Random springs in a harmonic body-centred cubic lattice: the zero-point energy

Atoms of mass 1 on an infinite body-centred cubic lattice move in three dimensions. A spring along the unit vector d costs ½K(d·(x_i − x_j))², with K = 4 to first neighbours (4 springs per atom) and K = 1 to second neighbours (3 springs per atom). Independently, with probability 1/2, each spring has its stiffness multiplied by 4.
Bound the quantum ground-state energy per atom, e, with ħ = 1.

Bounds and ranges, including those in percent, are rounded outwards (lower ends down, upper ends up). Gaps and other percentages come from the printed bounds.

Let ξ = 1 or 4 be the factor on a spring's stiffness, so that ξ_k = ⟨ξᵏ⟩ = 5/2, 17/2, 65/2, 257/2. With D the force-constant matrix in mass-weighted coordinates, e = ½ tr √D per atom. This is 5.1174 to 5.1186 if every ξ = 1, and 10.2348 to 10.2371 if every ξ = 4. It is jointly concave in the ξ's and, as a trace norm, jointly convex in their square roots. By Jensen's inequality, the uniform crystal with ξ = 5/2 gives e ≤ 8.094, and that with ξ = 9/4 = ⟨√ξ⟩² gives e ≥ 7.676. The latter is also the energy of two pure domains, up to rounding.

At most μ₀ = 3 modes per atom can have ω > 0. The moments μ_k = tr Dᵏ per atom are sums over closed walks on the springs. Staying on one has the weight K(1/m_i + 1/m_j), and stepping to another at the same atom ±K/m times the cosine of their angle. Using one spring j times brings a factor ξ_j:
μ₁ = 38ξ₁ = 95
μ₂ = 268ξ₂ + (1042/3)ξ₁² = 26693/6
μ₃ = 2072ξ₃ + 7076ξ₁ξ₂ + (19520/9)ξ₁³ = 2264345/9
μ₄ = 16432ξ₄ + (216352/3)ξ₁ξ₃ + (913330/27)ξ₂² + (2485060/27)ξ₁²ξ₂ + (239104/27)ξ₁⁴ = 46951681/3

Now 2e sums ω over the modes, and μ_k sums ω²ᵏ. By Hölder's inequality, e ≤ ½√(μ₀μ₁) ≤ 8.441 and e ≥ ½√(μ₁³/μ₂) ≥ 6.941. Polynomials that are nonnegative for ω ≥ 0 and have no odd power beyond ω, summed over the modes, do better:
(ω − 4)²(ω − 8)²(ω² + 24ω + 176) = ω⁶ − 192ω⁴ + 19200ω² − 110592ω + 180224 ≥ 0, so 221184e ≤ 180224μ₀ + 19200μ₁ − 192μ₂ + μ₃, or e ≤ 7.967.
ω(ω − 5)²(ω − 8)²(209ω³ + 5434ω² + 50441ω + 175760) = 209ω⁸ − 38802ω⁶ + 2673089ω⁴ − 102084800ω² + 281216000ω ≥ 0, so 562432000e ≥ 102084800μ₁ − 2673089μ₂ + 38802μ₃ − 209μ₄, or e ≥ 7.640.

Such polynomials with n double roots need the moments up to μ_2n, and the best roots are Gauss nodes. The moments are exact, from an expansion in the fluctuations of ξ with the listed number of terms.
n | μ_2n/μ_(2n−1) | terms | e ≥ | e ≤ | gap/upper bound | seconds from n − 1 to n
2 | 62.2 | 6012 | 7.645 | 7.966 | 4.0% | 0.02
3 | 68.2 | 160764 | 7.812 | 7.915 | 1.3% | 0.5
In all, 7.812 ≤ e ≤ 7.915.

The random mixture lies 1.7% to 3.2% above two pure domains. At other probabilities, with n = 3 or the domains for the lower bound:
probability | μ₁ | μ₂ | e ≥ | e ≤ | excess over domains
0.1 | 49.4 | 1257.0 | 5.629 (domains) | 5.730 | at most 1.8%
0.25 | 66.5 | 56081/24 | 6.468 | 6.586 | 1.0% to 3.0%
0.75 | 123.5 | 166841/24 | 9.051 | 9.133 | 1.0% to 2.0%
0.9 | 140.6 | 8641.0 | 9.746 | 9.814 | 0.2% to 1.0%